TM gap above band 3 of a centred rectangular photonic crystal of square rods, with plane group c2mm

Light in the plane of an infinite crystal obeys −∇²E = (2πν)² εE, for the field perpendicular to the plane, where ν is 1 over the vacuum wavelength. The cell is spanned by perpendicular vectors of lengths 1 and 1.25, with the extra translation (1/2, 1/2). With centres in fractional coordinates, ε = 16 in a square of side 0.36 (parallel to the axes) centred at (0, 0); and ε = 1 elsewhere. Bound max ν₃(k) and min ν₄(k) over the Brillouin zone.

Bounds, including that on |k|, are rounded outwards (lower ones down, upper ones up). So are the percentages that bound gap/midgap, which come from the printed bounds on ν.

Wave vectors are listed in the reciprocal basis, so exp(2πi G·r) is periodic for integers G = (h, j) with h + j even, and |G|² = h² + 0.64j². The squares fill f = 2×0.36²/1.25 ≈ 0.20736 of the cell. So ε has mean 4.110 and Fourier coefficients 15 × f F S, where F is the product of sin x/x at x = π × side × each Cartesian component of G, and S is the mean of exp(−2πi G·r) over the centres. These are the first few, with each entry calculated from unrounded values:

G | G² | F | S | coefficient
(1, 1) | 1.64 | 0.695 | 1 | 2.163
(0, 2) | 2.56 | 0.537 | 1 | 1.670
(2, 0) | 4 | 0.341 | 1 | 1.060
(2, 2) | 6.56 | 0.183 | 1 | 0.569
(1, 3) | 6.76 | 0.122 | 1 | 0.380
(3, 1) | 9.64 | −0.064 | 1 | −0.198
(0, 4) | 10.24 | −0.127 | 1 | −0.395

Write [g] for a function's matrix in the kept plane waves. Ritz's method, with [ε], gives upper bounds. By Cauchy–Schwarz, multiplication by a positive g is at least the operator that is [1/g]⁻¹ on those waves and 0 on the rest. Apply that to g = c − ε, with a constant c > 16. The omitted waves then decouple and see ε = c. So replacing [ε] by c − [1/g]⁻¹ gives lower bounds, so long as each omitted wave has |k + G|² ≥ cν².

Symmetry and time reversal leave 1/4 of the zone, a quadrilateral with corners Γ = (0, 0), (0, 1), (41/50, 0) and (9/50, 1). There |k| ≤ 0.820, so c = (least omitted |G| − 0.820)²/0.76², rounded down, serves up to ν = 0.76. Where a coarse search puts the edges:

waves | next G² | c | ν₃ at Γ | ν₄ at Γ | time
17 | 9.64 | 9.03 | ≤ 0.520, no lower bound | ≤ 0.647, no lower bound | 3 ms
41 | 23.04 | 27.4 | [0.484, 0.507] | [0.607, 0.623] | 8 ms
131 | 66.56 | 93.2 | [0.5023, 0.5048] | [0.6192, 0.6209] | 32 ms
349 | 179.84 | 274 | [0.50408, 0.50456] | [0.62035, 0.62065] | 0.3 s

With 349 waves, the symmetry points and corners have:

k | vacuum ν² | ν₃ | ν₄
Γ | 0, 41/25 (×4) | [0.504, 0.505] | [0.620, 0.621]
(1/2, 1/2) | 0.41 (×2), 1.69 (×2) | [0.502, 0.503] | [0.672, 0.674]
(0, 1) | 16/25 (×2), 1 (×2) | [0.463, 0.464] | [0.710, 0.712]
(41/50, 0) | 0.67 (×3), 1.39 | [0.453, 0.455] | [0.705, 0.707]

The quadratic form is convex in k. So on a triangle, the top Ritz value in the centre's three lowest states is greatest at a corner, and bounds ν₃ from above. Five triangles give ν₃ ≤ 0.5517:

corners | its ν there
Γ, (0, 1), (9/100, 1/2) | 0.5385, 0.4765, 0.4861
Γ, (41/100, 0), (1/2, 1/2) | 0.5395, 0.4904, 0.5205
Γ, (1/2, 1/2), (9/50, 1) | 0.5517, 0.5219, 0.4822
(9/100, 1/2), (0, 1), (9/50, 1) | 0.4954, 0.4698, 0.4607
(41/100, 0), (41/50, 0), (1/2, 1/2) | 0.4879, 0.4700, 0.5337

For ν₄, take the lower-bound form, replace it by its tangent in k at the centre, and add a large penalty, of rank three, on its own three lowest states there. The least eigenvalue is then at most ν₄², and concave in k, so it's least at a corner. Five triangles give ν₄ ≥ 0.5312, as the worst cell keeps the better bound that the same test gave on a larger cell, from which it was cut:

corners | its ν there | bound kept from a larger cell
Γ, (0, 1), (9/100, 1/2) | 0.5424, 0.6707, 0.6852 | –
Γ, (1/2, 1/2), (9/100, 1/2) | 0.5656, 0.6494, 0.6738 | –
Γ, (41/50, 0), (1/2, 1/2) | 0.5155, 0.6823, 0.6524 | 0.5312 on Γ, (41/50, 0), (9/50, 1)
(9/100, 1/2), (0, 1), (9/50, 1) | 0.6691, 0.7081, 0.7036 | –
(9/100, 1/2), (1/2, 1/2), (9/50, 1) | 0.6761, 0.6486, 0.6967 | –

Now bisect the worst cell repeatedly, each half keeping its parent's bound if that is better.

triangles | max ν₃ ≤ | min ν₄ ≥ | gap/midgap ≥ | time
2 + 2 | 0.5557 | 0.4714 | not proved | 0.2 s
5 + 5 | 0.5517 | 0.5312 | not proved | 0.5 s
20 + 20 | 0.5136 | 0.6154 | 18.0% | 2.2 s
80 + 80 | 0.5046 | 0.6203 | 20.5% | 8.8 s

So 0.5046 < ν < 0.6203 has no TM mode. Conversely ν₃ ≥ 0.50408 at Γ and ν₄ ≤ 0.62065 there too, which encloses both edges and limits the ratio to 20.8%. Before rounding, the cutoff's uncertainty in those two levels makes up nearly all of the enclosures' combined width. Those two Ritz states hold 96% and 64% of their electric energy where ε = 16.

With 143 waves and other sizes:

side | max ν₃ | min ν₄
0.3 | [0.578, 0.585] | [0.647, 0.649]
0.34 | [0.523, 0.529] | [0.631, 0.634]
0.38 | [0.481, 0.485] | [0.603, 0.607]
0.42 | [0.448, 0.452] | [0.569, 0.573]

Raising ε anywhere lowers every frequency, so 0.529 < ν < 0.603 stays free of TM modes even if each side errs independently by up to 0.02.